A waveguide of width 4 with two bulges

x | 0 | 2 | 6 | 9 | 11 | 15 | 19 | 25 | 31
ceiling | 4 | 4 | 5 | 5 | 5 | 4 | 7 | 5 | 4
floor | 0 | 1 | 2 | 0 | −1 | 0 | 1 | −1 | 0

Two hard walls run straight between these heights, and level beyond them. Bound the eigenvalues λₙ of −∇² below the continuum.

Bounds are rounded outwards (lower ones down, upper ones up), and all levels with the potential V are rounded down. Gaps and percentages come from the printed numbers, and those over 300% keep two significant digits.

The continuum's edge is π²/16 = 0.6168503. A cross-section of width w costs at least V = π²/w², so the lowest level of −f″ + Vf is a lower bound. Trial states f(x) times the local transverse ground state instead see W = V + (π²(a² + ab + b²)/3 + (a − b)²/4)/w², where a and b are the floor's and ceiling's slopes. So every level of −f″ + Wf is an upper bound (Born–Huang).

x | w | a, b | Ww²
0 to 2 | 4 to 3 | 1/2, 0 | 13π²/12 + 1/16 = 10.75
2 to 6 | 3 | 1/4, 1/4 | 17π²/16 = 10.49
6 to 9 | 3 to 5 | −2/3, 0 | 31π²/27 + 1/9 = 11.44
9 to 11 | 5 to 6 | −1/2, 0 | 13π²/12 + 1/16 = 10.75
11 to 15 | 6 to 4 | 1/4, −1/4 | 49π²/48 + 1/16 = 10.14
15 to 19 | 4 to 6 | 1/4, 3/4 | 61π²/48 + 1/16 = 12.61
19 to 25 | 6 | −1/3, −1/3 | 10π²/9 = 10.97
25 to 31 | 6 to 4 | 1/6, −1/6 | 109π²/108 + 1/36 = 9.989

At the energy edge − κ², the solution that decays on the left starts with f′/f = κ. By Sturm, a level lies lower exactly if f has a node or ends with f′/f < −κ. In unit steps, integrate with each step's least V at κ = 0.55, and with its largest W at κ = 0.5. The integration carries unrounded values.

to x | w there | least V | f′/f | largest W | f′/f
1 | 7/2 | 0.617 | 0.550 | 0.878 | 0.657
2 | 3 | 0.806 | 0.661 | 1.195 | 0.864
3 | 3 | 1.097 | 0.842 | 1.165 | 0.888
4 | 3 | 1.097 | 0.877 | 1.165 | 0.893
5 | 3 | 1.097 | 0.883 | 1.165 | 0.893
6 | 3 | 1.097 | 0.884 | 1.165 | 0.893
7 | 11/3 | 0.734 | 0.705 | 1.271 | 0.942
8 | 13/3 | 0.526 | 0.544 | 0.851 | 0.750
9 | 5 | 0.395 | 0.407 | 0.609 | 0.575
10 | 11/2 | 0.326 | 0.298 | 0.430 | 0.408
11 | 6 | 0.274 | 0.198 | 0.356 | 0.281
12 | 11/2 | 0.274 | 0.131 | 0.335 | 0.194
13 | 5 | 0.326 | 0.126 | 0.406 | 0.195
14 | 9/2 | 0.395 | 0.182 | 0.501 | 0.272
15 | 4 | 0.487 | 0.295 | 0.634 | 0.414
16 | 9/2 | 0.487 | 0.359 | 0.788 | 0.575
17 | 5 | 0.395 | 0.324 | 0.622 | 0.530
18 | 11/2 | 0.326 | 0.254 | 0.504 | 0.439
19 | 6 | 0.274 | 0.169 | 0.417 | 0.341
20 | 6 | 0.274 | 0.110 | 0.305 | 0.206
21 | 6 | 0.274 | 0.062 | 0.305 | 0.117
22 | 6 | 0.274 | 0.020 | 0.305 | 0.048
23 | 6 | 0.274 | −0.020 | 0.305 | −0.015
24 | 6 | 0.274 | −0.062 | 0.305 | −0.079
25 | 6 | 0.274 | −0.110 | 0.305 | −0.156
26 | 17/3 | 0.274 | −0.169 | 0.311 | −0.253
27 | 16/3 | 0.307 | −0.213 | 0.351 | −0.360
28 | 5 | 0.347 | −0.228 | 0.400 | −0.508
29 | 14/3 | 0.395 | −0.193 | 0.459 | −0.827
30 | 13/3 | 0.453 | −0.073 | 0.532 | −3.109
31 | 4 | 0.526 | 0.133 | 0.624 | node

The first ends above −0.55 with no node, so no level is below 0.3143. The second has a node, so λ₁ ≤ 0.3669. These and finer steps give these levels, where with V only the first is a bound:

step | levels with V | with W
1 | 0.3175, 0.3986, 0.4489, 0.5757 | 0.3641, 0.5025, 0.5272
1/4 | 0.3231, 0.4221, 0.4645, 0.5945 | 0.3576, 0.4734, 0.5041
1/32 | 0.3247, 0.4294, 0.4697, 0.5997 | 0.3559, 0.4649, 0.4988

Cutting off a lead 1.5 widths down with a Robin wall of coefficient κ leaves a tail that costs at least its threshold minus κ². So λₙ is at least the smaller of that and the cut region's n-th level, which finite elements bound by Lehmann–Goerisch. The same functions, with tails that decay at the rate κ, give upper bounds. Binding is the edge minus the upper bound.

n | κ | lower | upper | binding/edge | gap/binding
1 | 0.5182 | 0.348192 | 0.348194 | 43.6% | 0.00074%
2 | 0.4022 | 0.454983 | 0.454985 | 26.2% | 0.0012%
3 | 0.3628 | 0.485194 | 0.485196 | 21.3% | 0.0015%
4 | 0.02146 | 0.6163876 | 0.6163892 | 0.075% | 0.35%

Neumann cuts at x = 0 and 31 leave level 5 at or above 0.7425, so exactly four levels lie below the edge. Of the binding energies of the first four, in steps of 1/32, V gives 109%, 116%, 112% and 3700%, and W gives 97%, 94%, 90% and nothing.